Charge transfer with three strictly correlated electrons on 8 sites of a square lattice

A finite lattice model has three electrons, at most one per site. The sites are A (0,0), B (2,0), C (2,1), D (6,0), E (7,0), F (6,1), G (7,1), H (7,2):

  A   B       D E
      C       F G
                H

The screened pair energy 120 exp(−r/5)/r is rounded to w = 98, 64, 40, 34, 13, 13, 9, 8, 8, 6, 6, 4, 4, 4 at squared distances r² = 1, 2, 4, 5, 16, 17, 25, 26, 29, 36, 37, 49, 50, 53. For 0 ≤ x ≤ 0.8 the mean occupations are ρ = A x, B x, C 0.05, D 0.9 − x, E 0.8 − x, F 0.5, G 0.5, H 0.25. A plan is a mixture of configurations (lists of occupied sites) with these means, and V(x) is the least mean repulsion of any plan.

The pair energies are
   B  C  D  E  F  G  H
A 40 34  6  4  6  4  4
B    98 13  9 13  8  8
C       13  8 13  9  8
D          98 98 64 34
E             64 98 40
F                98 64
G                   98

Lower bounds. For a potential u on the sites, let c be the least of repulsion minus summed u over the 56 configurations. Averaging over a plan gives V(x) ≥ c + Σ u_i ρ_i(x), a line of slope u_A + u_B − u_D − u_E. Each u below is optimal at the stated x, and a configuration that attains c is in brackets.
1. At x = 0, u = (0, 11, 12, 190, 186, 186, 186, 98) has c = 74 − 376 = −302 (ADG) and Σuρ = 530.9 − 365x, so V ≥ 228.9 − 365x.
2. At x = 0.8, u = (0, 11, 5, 33, 26, 63, 56, 26) has c = 59 − 74 = −15 (ABF) and Σuρ = 116.75 − 48x, so V ≥ 101.75 − 48x.
3. Lines 1 and 2 cross at x ≈ 0.40, where u = (0, 11, 11, 89, 94, 123, 128, 94) has c = 74 − 217 = −143 (ADG) and Σuρ = 304.85 − 172x, so V ≥ 161.85 − 172x.
4. Lines 1 and 3 cross at x ≈ 0.35, where u = (0, 11, 11, 186, 158, 182, 154, 94) has c = 74 − 340 = −266 (ADG) and Σuρ = 485.85 − 333x, so V ≥ 219.85 − 333x.
5. Lines 2 and 3 cross at x ≈ 0.48, where u = (0, 11, 10, 37, 43, 71, 77, 43) has c = 47 − 87 = −40 (ACG) and Σuρ = 152.95 − 69x, so V ≥ 112.95 − 69x.
6. Lines 1 and 4 cross at x ≈ 0.28, where u = (0, 11, 11, 186, 186, 182, 182, 94) has c = 74 − 368 = −294 (ADG) and Σuρ = 522.25 − 361x, so V ≥ 228.25 − 361x.
7. Lines 3 and 4 cross at x ≈ 0.36, where u = (0, 11, 11, 122, 94, 152, 124, 94) has c = 74 − 246 = −172 (ADG) and Σuρ = 347.05 − 205x, so V ≥ 175.05 − 205x.
8. Lines 3 and 5 cross at x ≈ 0.47, where u = (0, 11, 10, 88, 94, 122, 128, 94) has c = 74 − 216 = −142 (ADG) and Σuρ = 303.4 − 171x, so V ≥ 161.4 − 171x.
9. Lines 2 and 5 cross at x ≈ 0.53, where u = (0, 11, 6, 33, 39, 67, 73, 39) has c = 52 − 84 = −32 (ABG) and Σuρ = 140.95 − 61x, so V ≥ 108.95 − 61x.
10. Lines 1 and 6 cross at x ≈ 0.16, where u = (0, 11, 12, 187, 186, 183, 183, 95) has c = 74 − 370 = −296 (ADG) and Σuρ = 524.45 − 362x, so V ≥ 228.45 − 362x.
11. Lines 2 and 9 cross at x ≈ 0.55, where u = (0, 11, 6, 33, 27, 63, 57, 27) has c = 52 − 68 = −16 (ABG) and Σuρ = 118.35 − 49x, so V ≥ 102.35 − 49x.

Upper bounds. At both ends, and wherever the highest line changes, a plan attains it:
x = 0: 0.3 DEG + 0.25 DEF + 0.15 DEH + 0.15 DFG + 0.1 EFH + 0.05 CDG costs 0.3·260 + 0.25·260 + 0.15·172 + 0.15·260 + 0.1·168 + 0.05·86 = 228.9.
Lines 1 and 10, x = 0.45/3 = 0.15: 0.25 DEF + 0.25 EFH + 0.15 ADG + 0.15 BDG + 0.15 DEG + 0.05 CDG costs 0.25·260 + 0.25·168 + 0.15·74 + 0.15·85 + 0.15·260 + 0.05·86 = 174.15.
Lines 10 and 6, x = 0.2: 0.25 EFH + 0.2 ADG + 0.2 BDG + 0.2 DEF + 0.1 DEG + 0.05 CEF costs 0.25·168 + 0.2·74 + 0.2·85 + 0.2·260 + 0.1·260 + 0.05·85 = 156.05.
Lines 6 and 4, x = 8.4/28 = 0.3: 0.3 BDG + 0.25 EFH + 0.2 ADG + 0.1 AEF + 0.1 DEF + 0.05 CEF costs 0.3·85 + 0.25·168 + 0.2·74 + 0.1·74 + 0.1·260 + 0.05·85 = 119.95.
Lines 4 and 7, x = 44.8/128 = 0.35: 0.35 BDG + 0.2 AEF + 0.2 EFH + 0.15 ADG + 0.05 CEF + 0.05 DFH costs 0.35·85 + 0.2·74 + 0.2·168 + 0.15·74 + 0.05·85 + 0.05·196 = 103.3.
Lines 7 and 3, x = 13.2/33 = 0.4: 0.35 BDG + 0.25 AEF + 0.15 ADG + 0.15 EFH + 0.05 BFH + 0.05 CFH costs 0.35·85 + 0.25·74 + 0.15·74 + 0.15·168 + 0.05·85 + 0.05·85 = 93.05.
Lines 3 and 8, x = 0.45: 0.3 BDG + 0.25 AEF + 0.15 ADG + 0.15 BFH + 0.05 AFG + 0.05 CEH + 0.05 EFH costs 0.3·85 + 0.25·74 + 0.15·74 + 0.15·85 + 0.05·108 + 0.05·56 + 0.05·168 = 84.45.
Lines 8 and 5, x = 48.45/102 = 0.475: 0.275 BDG + 0.25 AEF + 0.175 BFH + 0.15 ADG + 0.075 AFG + 0.05 CEH + 0.025 BEH costs 0.275·85 + 0.25·74 + 0.175·85 + 0.15·74 + 0.075·108 + 0.05·56 + 0.025·57 = 80.175.
Lines 5 and 9, x = 4/8 = 0.5: 0.25 AEF + 0.25 BDG + 0.2 BFH + 0.15 ADG + 0.05 ACG + 0.05 AFG + 0.05 BEH costs 0.25·74 + 0.25·85 + 0.2·85 + 0.15·74 + 0.05·47 + 0.05·108 + 0.05·57 = 78.45.
Lines 9 and 11, x = 6.6/12 = 0.55: 0.25 AEF + 0.25 BFH + 0.2 BDG + 0.15 ADG + 0.1 ABG + 0.05 ACG costs 0.25·74 + 0.25·85 + 0.2·85 + 0.15·74 + 0.1·52 + 0.05·47 = 75.4.
Lines 11 and 2, x = 0.6: 0.25 BFH + 0.2 ABG + 0.2 AEF + 0.15 ADG + 0.15 BDG + 0.05 ACF costs 0.25·85 + 0.2·52 + 0.2·74 + 0.15·74 + 0.15·85 + 0.05·53 = 72.95.
x = 0.8: 0.4 ABG + 0.2 ABF + 0.2 BFH + 0.1 ADG + 0.05 ACF + 0.05 AFH costs 0.4·52 + 0.2·59 + 0.2·85 + 0.1·74 + 0.05·53 + 0.05·74 = 63.35.
Mixing neighbouring plans attains it in between, so V is exact throughout. Its greatest sag below its end-to-end chord is 53.17, and relative to that the largest gap was 19% with 2 lines, 3.9% with 3, 2.5% with 4 to 6, 0.50% with 7 or 8 and 0.087% with 9 or 10.

At a kink two potentials are optimal, so their difference stops a combination of counts n from fluctuating:
x | slope | in every optimal plan
0.15 | −365 → −362 | n(ABCE) = 1
0.2 | −362 → −361 | n(ABE) = 1
0.3 | −361 → −333 | n(EG) = 1
0.35 | −333 → −205 | 32n(DE) + 15n(FG) = 47
0.4 | −205 → −172 | 4n(G) − 29n(F) − 33n(D) = −29, and also n(DF) = 1
0.45 | −172 → −171 | n(CDF) = 1
0.475 | −171 → −69 | n(ABC) = 1
0.5 | −69 → −61 | n(AB) = 1
0.55 | −61 → −49 | 4n(G) + 3n(EH) + n(F) = 4, and also n(EGH) = 1
0.6 | −49 → −48 | n(ABDF) = 2
For any bias b between −333 and −205, V(x) − bx is least at x = 0.35.